Closed-form bounds for a C₂₂H₁₆ hydrocarbon with four hexagons in the Hubbard model

The molecule is C₂₂H₁₆, with the SMILES C=CC=Cc1cc2ccccc2c2ccc3ccccc3c12. Its 22 carbons, numbered in that order, have one π orbital each, and the 25 bonds are 1–2–…–22, 5–22, 7–12, 13–22 and 16–21. The Hamiltonian is H = −t Σ hᵢⱼ + U Σ nᵢ↑nᵢ↓, where hᵢⱼ = Σσ (c†ᵢσ cⱼσ + h.c.) hops along a bond. Here t = 1 and U = 3, so energies are in units of t.

We bracket E₀, the lowest energy of this finite lattice model with 22 π electrons, from the bond graph and its spectrum. Working figures are rounded, while bounds come from interval arithmetic.

Bounds are rounded outwards (lower ones down, upper ones up), and working figures to the nearest. Gaps and percentages come from the printed bounds.

The graph is bipartite, with the 11 atoms 1, 3, 5, 7, 9, 11, 13, 15, 17, 19 and 21 on one sublattice and 11 on the other, so by Lieb's theorem the ground state has spin 0. Its adjacency matrix A has no zero eigenvalues, and the eigenvalues are ±x, where y = x² solves y¹¹ − 25y¹⁰ + 265y⁹ − … − 64 = 0. So x = 2.5333, 2.1686, 1.8814, 1.6643, 1.4860, 1.2891, 1.2222, 1, 0.8287, 0.5999 and 0.3996. Dropping the repulsion gives E₀ ≥ −2Σx ≥ −30.147.

At half filling the repulsion equals 1.5Σ(nᵢ − 1)². Shared equally among each atom's bonds, it leaves 25 dimers, whose lowest states are singlets at w/2 − √(w²/4 + 4), with w the mean of 3/degree over the two ends.

degrees | bonds | w | energy ≥
1 and 2 | 1 | 9/4 | −1.1697
2 and 2 | 9 | 3/2 | −1.3861
2 and 3 | 9 | 5/4 | −1.4704
3 and 3 | 6 | 1 | −1.5616

These add up to −36.2478, worse than dropping the repulsion. Give each atom all of its repulsion and half of each hop. Its d neighbours act as one orbital with hopping √d/2, so that star's lowest energy is 0.75 − √(0.5625 + d). With one of degree 1, 14 of degree 2 and seven of degree 3, E₀ ≥ −0.5000 − 14×0.8508 − 7×1.1375 = −20.3737.

Langer and Mattis's bound splits H − 16.5 by spin, into two copies of Tσ + 0.75Σsᵢ(nᵢσ − ½), where Tσ is one spin's hopping and sᵢ = 2nᵢ,−σ − 1 = ±1 is conserved. With s the diagonal matrix of those signs, each is at least −½tr√(A² + 0.5625 − 0.75(As + sA)). Changing sign on one sublattice reverses only the last term, so by concavity it can be dropped:
E₀ ≥ 16.5 − tr√(A² + 0.5625) ≈ 16.5 − 2(2.6420 + 2.2946 + 2.0254 + 1.8255 + 1.6645 + 1.4914 + 1.4340 + 1.2500 + 1.1177 + 0.9604 + 0.8498) = −18.6106, and the certified bound is E₀ ≥ −18.611.

For upper bounds, let the two spins fill the negative levels of −A with opposite staggered potentials ±Δ. At Δ = 0.9, with ω = √(x² + Δ²), each eigenvalue ±x contributes −x²/ω to the hopping energy and Δ/ω to the total staggered moment.

x | eigenvalues | ω | x²/ω | Δ/ω
2.5333 | 2 | 2.6884 | 2.3871 | 0.3348
2.1686 | 2 | 2.3479 | 2.0030 | 0.3833
1.8814 | 2 | 2.0856 | 1.6972 | 0.4315
1.6643 | 2 | 1.8921 | 1.4639 | 0.4757
1.4860 | 2 | 1.7373 | 1.2711 | 0.5180
1.2891 | 2 | 1.5722 | 1.0570 | 0.5724
1.2222 | 2 | 1.5178 | 0.9842 | 0.5930
1.0000 | 2 | 1.3454 | 0.7433 | 0.6689
0.8287 | 2 | 1.2234 | 0.5613 | 0.7357
0.5999 | 2 | 1.0816 | 0.3327 | 0.8321
0.3996 | 2 | 0.9847 | 0.1622 | 0.9140

The hopping energy is −25.3260, and the moment per atom is m = 0.58722. Each atom's double occupancy is (1 − mᵢ²)/4, and uneven moments only lower the total, so this spin-density wave's repulsion is at most 16.5(1 − m²) ≈ 10.8103, and E₀ ≤ −14.515. A self-consistent unrestricted determinant reaches −14.580, with |n↑ − n↓| = 0.78 (1), 0.64 (4), 0.63 (6), 0.62 (3), 0.61 (2), 0.60 (15), 0.59 (8, 14, 17), 0.58 (11, 20), 0.57 (9, 10, 19), 0.56 (18), 0.49 (5, 22), 0.48 (12, 13), 0.47 (21) and 0.46 (7, 16) on the atoms in brackets.

The free determinant Φ can also be mixed with Σ(nᵢ↑ − ½)(nᵢ↓ − ½)Φ. Φ's bond orders pᵢⱼ = (sign A)ᵢⱼ run from 0.455 on 4–5 to 0.872 on 1–2. Before rounding, they have Σp⁴ = 4.1078 over all pairs and Σp³ = 6.0313 over bonds. By Wick's theorem the new state has norm² v = (22 + 2×4.1078)/16 = 1.8885, and lies (30.1462 + 2×6.0313)/(4v) = 5.5876 above Φ. This two-state mixture has about −13.6462 + 2.7938 − √(2.7938² + 9v), and gives E₀ ≤ −15.832.

A product of singlets puts the six-electron ground state on the hexagons {5, 6, 7, 12, 13, 22} and {16, 17, 18, 19, 20, 21} (at most −4.4333 each) and the two-electron one on 1–2, 3–4, 8–9, 10–11 and 14–15 (1.5 − √6.25 = −1.0000 each). The other eight bonds average to zero, so E₀ ≤ −13.866.

With the two-state mixture, −18.611 ≤ E₀ ≤ −15.832, a gap of 18% of that state's binding energy from separate atoms. Redoing the closed-form constructions at other U, with Δ retuned (to 0, the free determinant, for U ≤ 2), gives:

U | E₀ ≥ | ≤ spin-density wave | ≤ two-state mixture | ≤ product of singlets | gap to the best of these
0.5 | −27.561 | −27.396 | −27.479 | −23.378 | 0.30%
1 | −25.290 | −24.646 | −24.965 | −21.009 | 1.3%
2 | −21.541 | −19.146 | −20.271 | −16.999 | 6.3%
4 | −16.284 | −11.497 | −11.518 | −11.479 | 41%
8 | −10.538 | −6.107 | 5.305 | −6.456 | 63%
16 | −5.925 | −3.106 | 38.484 | −3.351 | 77%